Two electrons in a row of four wells, in one dimension

Two electrons (ħ = m = 1) move in the continuum on the whole line, in the potential v(x) = −3/cosh²((x + 4.5)/0.75) − 3/cosh²((x + 1.5)/0.75) − 3/cosh²((x − 1.5)/0.75) − 3/cosh²((x − 4.5)/0.75). They have the softened Coulomb repulsion w(r) = 2/√(r² + 1). E is the lowest singlet, and E′ the lowest triplet.

Bounds, including those on v, orbital energies and Onsager's cost, are rounded outwards (lower ones down, upper ones up). Tabulated gaps come from the printed numbers.

Cutting the line at ±9 with Neumann conditions can only lower E, and v ≥ −0.001 outside. With one or two electrons out there, their repulsion dropped and the rest bounded as below, the energy is at least −1.832 − 0.001 = −1.833 or −2 × 0.001 = −0.002. So a lower bound for |x| < 9 holds on the whole line, up to −1.833.

Inside the cuts, orbitals 1 to 4 have energies of at least −1.832, −1.793, −1.745, −1.708. Dropping w gives E ≥ −2 × 1.832 = −3.664.

Onsager: w is positive definite, so the two electrons with countercharges 0.5, 0.4, 0.4 and 0.5 at −4.5, −1.5, 1.5 and 4.5 have energy ≥ 0, self-terms included. In place of their repulsion, v gains 0.5w(|x + 4.5|) + 0.4w(|x + 1.5|) + 0.4w(|x − 1.5|) + 0.5w(|x − 4.5|), at a cost of ½(2 + 0.5² + 0.4² + 0.4² + 0.5²)w(0) + 0.56w(3) + 0.4w(6) + 0.25w(9) ≤ 3.361. The new levels inside the cuts give E ≥ −2 × 0.389 − 3.361 = −4.139, worse than dropping w.

A preliminary trial state gives E ≤ −3.32. Bazley's inequality w ≥ P[P(w + c)⁻¹P]⁻¹P − c holds for any projection P and shift c > 0. If P keeps the orbital products with energy under the cutoff −3.32 + c, all others stay at or above −3.32, and a finite matrix gives the bound. For the orbitals (1,1) alone, ⟨w⟩ ≈ 0.937 would become 1/0.4316 − 1.5 ≈ 0.817 at c = 1.5. The cutoff −1.82 keeps 19 singlets and gives −3.330. The best trial state's main configurations in the first eight orbitals have these uncertified weights.
orbitals | energy | in that matrix's lowest state | in the best trial state
(2,2) | −2 × 1.793 = −3.586 | 0.3846 | 0.3846
(1,3) | −1.832 − 1.745 = −3.577 | 0.2818 | 0.2818
(1,1) | −2 × 1.832 = −3.664 | 0.1333 | 0.1332
(3,3) | −2 × 1.745 = −3.490 | 0.0989 | 0.0990
(2,4) | −1.793 − 1.708 = −3.501 | 0.0982 | 0.0983
(4,4) | −2 × 1.708 = −3.416 | 0.0030 | 0.0030
all others | – | 0.0002 | 0.0001

Rayleigh–Ritz with walls at ±9 gives upper bounds, and gaps are relative to w's effect, 0.334.
c | cutoff | Neumann states | lower | upper | gap | time
1.5 | −1.82 | 19 | −3.32955 | −3.32936 | 0.057% | 20 ms
3 | −0.32 | 50 | −3.3295211 | −3.3295147 | 0.0019% | 30 ms
10 | 6.68 | 242 | −3.3295208 | −3.3295179 | 0.00087% | 80 ms
Neumann cuts at ±5 give −4.162 inside but only −4.176 outside, and walls there give −2.920. Neumann cuts at ±7 give −3.332 inside and −1.848 outside, and walls there give −3.327. Altogether −3.3295208 ≤ E ≤ −3.3295179. Even without w, the enclosures of the orbital energies would leave a gap of 8.1×10⁻⁷.

The same method encloses the other state.
state | bound without w (inside the cuts) | main orbitals and weight | lower | upper | minus E
lowest triplet | −3.625 | (1,2), 47% | −3.3295152 | −3.3295095 | [0.0000027, 0.0000113]

Other repulsions give:
w | E | E′ − E (≥ 0 by Lieb–Mattis)
0.2/√(r² + 1) | [−3.59266, −3.59265] | [0.00981, 0.00983]
0.5/√(r² + 1) | [−3.53275, −3.53274] | [0.00159, 0.00162]
1/√(r² + 1) | [−3.45787, −3.45785] | [0.00015, 0.00018]
3/√(r² + 1) | [−3.21059, −3.21058] | [0, 0.00001]